Two-electron density-matrix bounds for HCCNH, (7e, 7o)

The model geometry is planar Cs, with these bond lengths in Å: C1–N 1.26; C1–C2 1.26; N–H1 1.06; C2–H2 1.07. Angles: N–C1–C2 180°, C1–C2–H2 180°, H1–N–C1 115°. H is the Coulomb Hamiltonian of 7 electrons in the 7 natural orbitals of a ²A″ CASSCF/def2-SVP solution, with 7 inner orbitals (7 a′) kept full. This finite model is defined by its integrals in double precision, and its lower bounds say nothing about the continuum.

Orbitals (Cs labels; main atomic weights):
1 (a′): σ(C1–C2); C2 2p 29%, C1 2p 27%, C1 2s 23%
2 (a′): in-plane π(C1–C2); C2 2p 57%, C1 2p 41%
3 (a″): π(C1–N, C1–C2); C1 2p 50%, N 2p 26%
4 (a″): nonbonding π; N 2p 56%, C2 2p 42%
5 (a″): π*(C1–N, C1–C2); C1 2p 49%, C2 2p 33%
6 (a′): in-plane π*(C1–C2); C1 2p 51%, C2 2p 42%
7 (a′): σ*(C1–C2); C1 2s 39%, C2 2s 35%

The determinant Φ with occupations |2221000⟩ and unpaired spins up lies at −131.1126 hartree. E is H's lowest doublet eigenvalue, in millihartree (mEh) from there, and −E will be called the correlation energy. How closely does each positivity condition bound E, and what does it forbid?

Energy bounds are rounded outwards (lower ones down, upper ones up). The gaps and percentages that follow come from the printed numbers, and are rounded down where marked ≥.

⟨H⟩ is linear in the one- and two-electron density matrices (the moments), so its minimum under conditions that every state obeys is a lower bound, here certified in interval arithmetic. The minimizing moments are called the optimum. With annihilators a, occupations n = a†a and their total N, ⟨B†B⟩ ≥ 0 for any linear combination B of monomials aa (D), a†a† (Q) or a†a (G). For aaa (T1) or a†aa (T2), the three-electron terms cancel in ⟨B†B + BB†⟩ ≥ 0. With S_z = S = 1/2, the sum rules are ⟨X(N↑ − 4)⟩ = ⟨X(N↓ − 3)⟩ = ⟨XS₊⟩ = 0 for X = 1 or a†a. They fix 6 ↑↑, 12 ↑↓ and 3 ↓↓ electron pairs, and 3, 12 and 6 hole pairs. The 903 distinct moments fill blocks of these sizes.
operators | A′ | A″
D, Q, ΔS_z = 0 | 25 | 24
D, Q, ΔS_z = ±1 | 9 | 12
G, ΔS_z = 0 | 50 | 48
G, ΔS_z = ±1 | 25 | 24
T1, ΔS_z = ±1/2 | 72 | 75
T1, ΔS_z = ±3/2 | 16 | 19
T2, ΔS_z = ±1/2 | 244 | 246
T2, ΔS_z = ±3/2 | 72 | 75

H couples Φ by V = 133 mEh to a function with occupations |2211100⟩ that lies Δ = 645 above it, so those two alone reach about Δ/2 − √(V² + Δ²/4) = −26. Full CI (392 ²A″ functions) gives a state Ψ with the leading weights |2221000⟩ 0.906, |2211100⟩ 0.034, |2021020⟩ 0.016, |2201200⟩ 0.0090, |2111110⟩ 0.0078, |1121011⟩ 0.0071 and occupations 1.981, 1.938, 1.928, 0.999, 0.073, 0.061, 0.020. Ψ proves E ≤ −114.746 and is numerically exact, so a lower bound's gap to that is its own slack. Among cheaper upper bounds, CISD (85 functions) gives −106.7, CISDT (233 functions) gives −110.8 and CISDTQ (353 functions) gives −114.624, with excitations counted by orbital occupations.

In the ladder, Pauli caps each spin orbital at one electron. An eigenvalue is the least value of a condition's mean square over B with coefficients of norm 1, and the last column has those below −10⁻⁵ of the next two conditions, at each optimum.
conditions | E ≥ | gap | gap over −E | seconds | eigenvalues
D | −2964 | 2849.254 | 2483% | 0.7 | Q −2.5, G −8.9
D+Pauli | −1745 | 1630.254 | 1421% | 0.3 | Q −1.0, G −3.7
DQ | −558 | 443.254 | 386% | 0.4 | G −1.1, T1 −0.29
DG | −126.96 | 12.214 | 11% | 0.7 | Q −0.022, T1 −0.018
DQG | −123.38 | 8.634 | 7.5% | 0.8 | T1 −0.0092, T2 −0.020
DQG+T1 | −118.19 | 3.444 | 3.0% | 1.5 | T2 −0.0024
DQG+T2 | −115.313 | 0.567 | 0.49% | 9.5 | –
DQG+T1+T2 | −115.313 | 0.567 | 0.49% | 8.3 | –

D alone lets orbital 1 [σ(C1–C2)] hold 3.37 electrons, and Pauli closes 43% of the D gap.

The D+Pauli optimum violates Q, for example on orbitals 3 [π(C1–N, C1–C2)] and 4 [nonbonding π]. Take B₁ = a†₃↑a†₃↓ and B₂ = a†₃↓a†₄↑.
rounded mean of | Ψ | D+Pauli
B₁†B₁ = (1−n₃↑)(1−n₃↓) = 1 − n₃↑ − n₃↓ + n₃↑n₃↓ | 0.010 | 0.085
B₂†B₂ = (1−n₃↓)(1−n₄↑) = 1 − n₃↓ − n₄↑ + n₃↓n₄↑ | 0.024 | −0.212
B₁†B₂ = (1 − n₃↓)a†₄↑a₃↑ | −0.002 | 0.718
The last column's −0.212 for B₂ is already impossible, and the cross term makes it worse. For B = B₁ − B₂, ⟨B†B⟩ = 0.085 − 0.212 − 2×0.718 = −1.563, against 0.038 in Ψ. In all, Q closes 73% of the D+Pauli gap. Imposing this 2×2 block alone gives E ≥ −1631, or 9.6% of the gain from Q. All of Q on these 2 orbitals gives E ≥ −1436, or 26% of that gain.

The DQ optimum violates G, for example on orbitals 2 [in-plane π(C1–C2)], 3 [π(C1–N, C1–C2)], 5 [π*(C1–N, C1–C2)] and 6 [in-plane π*(C1–C2)]. Take B₁ = a†₆↑a₂↑, B₂ = a†₂↓a₆↓ and B₃ = a†₃↑a₅↑.
rounded mean of | Ψ | DQ
B₁†B₁ = n₂↑(1−n₆↑) = n₂↑ − n₂↑n₆↑ | 0.967 | 0.854
B₂†B₂ = (1−n₂↓)n₆↓ = n₆↓ − n₂↓n₆↓ | 0.029 | 0.131
B₃†B₃ = (1−n₃↑)n₅↑ = n₅↑ − n₃↑n₅↑ | 0.021 | 0.095
B₁†B₂ = a†₂↑a₆↑a†₂↓a₆↓ = a†₂↑a†₂↓a₆↓a₆↑ | −0.130 | −0.373
B₁†B₃ = a†₂↑a₆↑a†₃↑a₅↑ = −a†₂↑a†₃↑a₆↑a₅↑ | 0.029 | 0.300
B₂†B₃ = a†₆↓a₂↓a†₃↑a₅↑ = −a†₃↑a†₆↓a₅↑a₂↓ | −0.006 | 0.004
For B = B₁ + B₂ − B₃, the last column gives ⟨B†B⟩ = 0.854 + 0.131 + 0.095 − 2×0.373 − 2×0.300 − 2×0.004 = −0.274, against 0.711 in Ψ. In all, G closes 98% of the DQ gap. Imposing this 3×3 block alone gives E ≥ −547, or 2.5% of the gain from G. All of G on these 4 orbitals gives E ≥ −475, or 19% of that gain.

The DG optimum violates Q, for example on orbitals 2 [in-plane π(C1–C2)] and 6 [in-plane π*(C1–C2)]. Take B₁ = a†₆↑a†₆↓ and B₂ = a†₂↑a†₂↓.
rounded mean of | Ψ | DG
B₁†B₁ = (1−n₆↑)(1−n₆↓) = 1 − n₆↑ − n₆↓ + n₆↑n₆↓ | 0.957 | 0.952
B₂†B₂ = (1−n₂↑)(1−n₂↓) = 1 − n₂↑ − n₂↓ + n₂↑n₂↓ | 0.019 | 0.016
B₁†B₂ = a₆↓a₆↑a†₂↑a†₂↓ = a†₂↑a†₂↓a₆↓a₆↑ | −0.130 | −0.141
In the last column the cross term's size exceeds the Cauchy–Schwarz limit √(0.952×0.016) = 0.123. For B = B₁ + 6B₂, ⟨B†B⟩ = 0.952 + 36×0.016 − 12×0.141 = −0.164, against 0.081 in Ψ. In all, Q closes 29% of the DG gap. Imposing this 2×2 block alone gives E ≥ −126.88, or 2.2% of the gain from Q. All of Q on these 2 orbitals gives E ≥ −126.88, or 2.2% of that gain.

The DQG optimum violates T1, for example on orbitals 1 [σ(C1–C2)], 4 [nonbonding π] and 7 [σ*(C1–C2)]. For B = a₇↓a₄↑a₁↓ (braces are anticommutators), {B†, B} = n₁↓n₄↑n₇↓ + (1−n₁↓)(1−n₄↑)(1−n₇↓) = 1 − n₁↓ − n₄↑ − n₇↓ + n₁↓n₄↑ + n₁↓n₇↓ + n₄↑n₇↓ has the mean 0.003 in Ψ, but −0.002 in that optimum. In all, T1 closes 60% of the DQG gap. Imposing this inequality alone gives E ≥ −123.34, or 0.8% of the gain from T1. All of T1 on these 3 orbitals gives E ≥ −123.22, or 3.1% of that gain.

The DQG optimum violates T2, for example on orbitals 1 [σ(C1–C2)], 4 [nonbonding π] and 7 [σ*(C1–C2)]. For B = a†₄↓a₇↓a₁↓, {B†, B} = n₁↓(1−n₄↓)n₇↓ + (1−n₁↓)n₄↓(1−n₇↓) = n₄↓ − n₁↓n₄↓ + n₁↓n₇↓ − n₄↓n₇↓ has the mean 0.003 in Ψ, but −0.004 in that optimum. In all, T2 closes 93% of the DQG gap. Imposing this inequality alone gives E ≥ −123.27, or 1.4% of the gain from T2. All of T2 on these 3 orbitals gives E ≥ −123.00, or 4.7% of that gain.

The DQG+T1 optimum violates T2, for example on orbitals 1 [σ(C1–C2)], 2 [in-plane π(C1–C2)], 3 [π(C1–N, C1–C2)], 4 [nonbonding π], 5 [π*(C1–N, C1–C2)] and 6 [in-plane π*(C1–C2)]. Take B₁ = a†₄↓a₄↑a₃↑, B₂ = a†₂↓a₆↑a₃↑, B₃ = a†₃↓a₅↑a₃↑ and B₄ = a†₁↓a₅↑a₁↑, with {B₁†, B₄} = {B₂†, B₄} = 0.
rounded mean of | Ψ | DQG+T1
{B₁†, B₁} = n₃↑n₄↑(1−n₄↓) + (1−n₃↑)(1−n₄↑)n₄↓ = n₄↓ + n₃↑n₄↑ − n₃↑n₄↓ − n₄↑n₄↓ | 0.94377 | 0.94030
{B₂†, B₂} = (1−n₂↓)n₃↑n₆↑ + n₂↓(1−n₃↑)(1−n₆↑) | 0.03623 | 0.03869
{B₃†, B₃} = n₃↑(1−n₃↓)n₅↑ + (1−n₃↑)n₃↓(1−n₅↑) | 0.02590 | 0.02510
{B₄†, B₄} = n₁↑(1−n₁↓)n₅↑ + (1−n₁↑)n₁↓(1−n₅↑) | 0.00745 | 0.00901
{B₁†, B₂} = −[n₃↑ + (1−n₃↑)]a†₂↓a†₄↑a₆↑a₄↓ = −a†₂↓a†₄↑a₆↑a₄↓ | 0.03359 | 0.02823
{B₁†, B₃} = −[n₃↑ + (1−n₃↑)]a†₃↓a†₄↑a₅↑a₄↓ = −a†₃↓a†₄↑a₅↑a₄↓ | −0.14821 | −0.14896
{B₂†, B₃} = −[n₃↑ + (1−n₃↑)]a†₃↓a†₆↑a₅↑a₂↓ = −a†₃↓a†₆↑a₅↑a₂↓ | −0.01058 | −0.01174
{B₃†, B₄} = [n₅↑ + (1−n₅↑)]a†₁↓a†₃↑a₃↓a₁↑ = a†₁↓a†₃↑a₃↓a₁↑ | −0.00146 | −0.00174
For B = 2B₁ + 2B₂ + 13B₃ + 2B₄, the last column gives ⟨B†B + BB†⟩ = 4×0.94030 + 4×0.03869 + 169×0.02510 + 4×0.00901 + 8×0.02823 − 52×0.14896 − 52×0.01174 − 52×0.00174 = −0.02714, against 0.26262 in Ψ. In all, T2 closes 84% of the DQG+T1 gap. Imposing this 4×4 block alone gains next to nothing. All of T2 on these 6 orbitals gives E ≥ −117.88, or 11% of the gain from T2.

The optima's moments, here and above, are uncertified. In this selection, n with no arrow counts both spins, and S is an orbital's spin.
rounded mean of | Ψ | DQG+T1+T2 | DQG+T1 | DQG | DQ
n₁ | 1.981 | 1.981 | 1.979 | 1.978 | 1.781
n₂ | 1.938 | 1.937 | 1.930 | 1.922 | 1.719
n₃ | 1.928 | 1.928 | 1.926 | 1.923 | 1.692
n₄ | 0.999 | 0.999 | 1.001 | 1.005 | 1.044
n₅ | 0.073 | 0.073 | 0.074 | 0.076 | 0.269
n₆ | 0.061 | 0.062 | 0.067 | 0.074 | 0.277
n₇ | 0.020 | 0.020 | 0.021 | 0.024 | 0.219
a†₆↑a†₆↓a₂↓a₂↑ | −0.130 | −0.131 | −0.134 | −0.131 | −0.373
a†₅↑a†₅↓a₃↓a₃↑ | −0.095 | −0.095 | −0.096 | −0.099 | −0.228
a†₇↑a†₇↓a₁↓a₁↑ | −0.048 | −0.048 | −0.050 | −0.053 | −0.221
S₃·S₄ | −0.018 | −0.018 | −0.019 | −0.020 | −0.045
S₄·S₅ | −0.017 | −0.017 | −0.017 | −0.021 | −0.027

So −115.313 ≤ E ≤ −114.746. CISD provably holds at least 106.7/123.38 ≥ 86.4% of the correlation energy by DQG, and 106.7/115.313 ≥ 92.5% by DQG+T1+T2.